Heat-bath dynamics of the paths of a 3-state Markov chain

A doubly infinite sequence of the letters a, b, c is a stationary Markov chain, whose transition matrix is [[3,3,0], [3,2,1], [2,3,1]]/6. At rate 1 each site is redrawn given all the others. Bound the generator's gap Δ in equilibrium.

All bounds are rounded outwards (lower ones down, upper ones up). The percentage width comes from the printed bounds, as does the percentage after “at least”, which is rounded down.

Minus the generator is H = Σhᵢ, with projectors hᵢ = 1 − (conditional average over site i). In each context, with a dot for that site, the odds of a:b:c are
1:1:0 in a·a
3:2:0 in a·b
9:6:2 in b·a
9:4:3 in b·b
0:2:1 in b·c
6:9:2 in c·a
2:2:1 in c·b
0:3:1 in c·c
Elsewhere its value is forced.
The moves connect all fillings of 2 or more sites, so only constants are invariant.

Path coupling gives Δ ≥ κ if a one-site difference between two copies always heals faster, by κ, than it spreads. The same update rule extends to forbidden configurations, so the copies may pass through those. The difference heals at rate 1, and spreads at the total variation by which it shifts a neighbour's law. When the site beyond is a, b, c, that is:
difference | left | right | worst total
a/b | 1/10, 7/68, 11/85 | 5/34, 3/16, 1/3 | 118/255
a/c | 1/2, 9/17, 6/17 | 5/34, 1/5, 1/4 | 53/68
b/c | 3/5, 9/16, 2/5 | 3/17, 13/80, 1/12 | 66/85
So κ = 1 − 53/68 = 15/68.

H² is H plus anticommutators, and only nearby ones can be negative. They obey {hᵢ,hⱼ} ≥ −c(hᵢ + hⱼ), with c the largest canonical correlation below 1 between the two sites, given the rest. The leading cases, one for each nonzero value:
context | joint weights | c²
a··a | [[9,9,0], [9,6,2], [0,0,0]] | 5/68
a··b | [[9,6,0], [9,4,3], [0,0,0]] | 87/800
a··c | [[0,3,0], [0,2,1], [0,0,0]] | 3²/(3·3·5·1) = 1/5
b··a | [[27,27,0], [18,12,4], [6,9,2]] | 157216x² − 12495x + 144 = 0, x = 0.0655
b··b | [[27,18,0], [18,8,6], [6,6,3]] | 20400x² − 2395x + 27 = 0, x = 0.105
b··c | [[0,9,0], [0,4,2], [0,3,1]] | 101/576
c··a | [[18,18,0], [27,18,6], [6,9,2]] | 24565x² − 1547x + 18 = 0, x = 0.0476
c··b | [[6,4,0], [9,4,3], [2,2,1]] | 136000x² − 11865x + 144 = 0, x = 0.0727
c··c | [[0,6,0], [0,6,3], [0,3,1]] | 31/240
So c ≤ 0.448: H² ≥ (1 − 2c)H gives Δ ≥ 0.104.

The transfer matrix on a, b, c is [[3,3,0], [3,2,1], [2,3,1]]/6. From (6x + 1)(6x − 1)(x − 1) = 0 its top eigenvalue is 1, with left vector (17, 15, 3) and right (1, 1, 1). So P(aa) = 17/70, P(ab) = 17/70, P(ba) = 3/14, P(bb) = 1/7, P(bc) = 1/14, P(ca) = 1/35, P(cb) = 3/70, P(cc) = 1/70.

Upper bounds. A test function Σₓe^(ikx)uₓ gives Δ ≤ f/S, its Dirichlet form over its variance, per site. Below, [w] is 1 where the string w occurs and 0 elsewhere. For u = [b] − [c] at k = π, f sums probability × rate × |change|² over one direction of each move that contributes: a(b→a)a 17/140 × 1/2 × 1; a(b→a)b 17/210 × 3/5 × 1; b(b→a)a 1/14 × 9/17 × 1; b(b→a)b 1/21 × 9/16 × 1; b(c→a)a 1/42 × 9/17 × 1; b(c→a)b 1/28 × 9/16 × 1; b(c→b)a 1/42 × 6/17 × 4; b(c→b)b 1/28 × 1/4 × 4; b(c→b)c 1/84 × 2/3 × 4; c(b→a)a 3/140 × 6/17 × 1; c(b→a)b 1/70 × 2/5 × 1; c(c→a)a 1/210 × 6/17 × 1; c(c→a)b 1/140 × 2/5 × 1; c(c→b)a 1/210 × 9/17 × 4; c(c→b)b 1/140 × 2/5 × 4; c(c→b)c 1/420 × 3/4 × 4. S is the Fourier sum of the covariances at all distances, and both come from unrounded values. The best few distinct bounds from each length of string, with k the best multiple of π/2 or π/3 for each u:
u | mean | covariance at distance 0, 1, … | k | S | f | Δ ≤
[b] | 3/7 | 12/49, −2/49, 1/147 | π | 12/35 | 0.2196 | 0.641
[c] | 3/35 | 96/1225, 17/2450, 8/3675 | 0 | 0.0971 | 0.0697 | 0.718
[a] − [c] | 2/5 | 72/175, 12/175, 2/175 | 0 | 72/125 | 0.3685 | 0.640
[b] − [c] | 12/35 | 486/1225, −183/2450, 27/2450 | π | 702/1225 | 0.354 | 0.618
[ab] | 17/70 | 901/4900, −289/4900, 17/9800 | π | 1513/4900 | 0.310 | 1.01
[bc] | 1/14 | 13/196, −1/196, 1/1176 | 0 | 79/1372 | 0.0518 | 0.900
[aba] | 17/140 | 0.107, −289/19600, 153/9800 | π | 0.167 | 871/4480 | 1.17
[bab] | 3/28 | 75/784, −9/784, 3/196 | π | 87/560 | 0.1804 | 1.17
Optimizing u on 2, 3, 4, 5, 6 sites (5, 13, 34, 89, 233 parameters, 0.4 s) gives Δ ≤ 0.6095, 0.60592, 0.60584, 0.60584, 0.60584 at k = 0.

Lower bounds. Let εₘ be the least nonzero level of m consecutive terms with the worst fixed boundary. Terms more than 1 apart commute, so their products are ≥ 0, and ‖h‖ ≤ 1. Squaring the block and adding its translates, as Knabe did, then gives Δ ≥ (mεₘ − 1)/(m − 1). Gosset and Mozgunov's weights j(m + 1 − j) on the terms give (28/27)(ε₆ − 3/28) at m = 6. A semidefinite program also finds a γ for which H² − γH splits into positive m-term pieces and positive distant products, so Δ ≥ γ.
m | largest matrix | εₘ ≥ | that boundary | Knabe | Gosset–Mozgunov | unknowns in the program | γ | seconds
2 | 8 | 0.5527 | a…c | 0.1054 | 0.1054 | 16 | 0.545 | 0.06
3 | 21 | 0.5627 | b…c | 0.344 | 0.364 | 155 | 0.6029 | 0.1
4 | 55 | 0.5561 | a…c | 0.408 | 0.423 | 1180 | 0.60556 | 1
5 | 144 | 0.5566 | b…c | 0.445 | 0.452 | – | not run | 0.07
6 | 377 | 0.5563 | a…c | 0.467 | 0.465 | – | not run | 0.7

So 0.60556 ≤ Δ ≤ 0.60584, a width of 0.046% of the upper bound. The level ε₆ ≤ 0.5564, with <1, 1, 4, 7, 46, 42% of its energy on successive terms, lies at least 8.1% below Δ: the ends put it inside the bulk gap.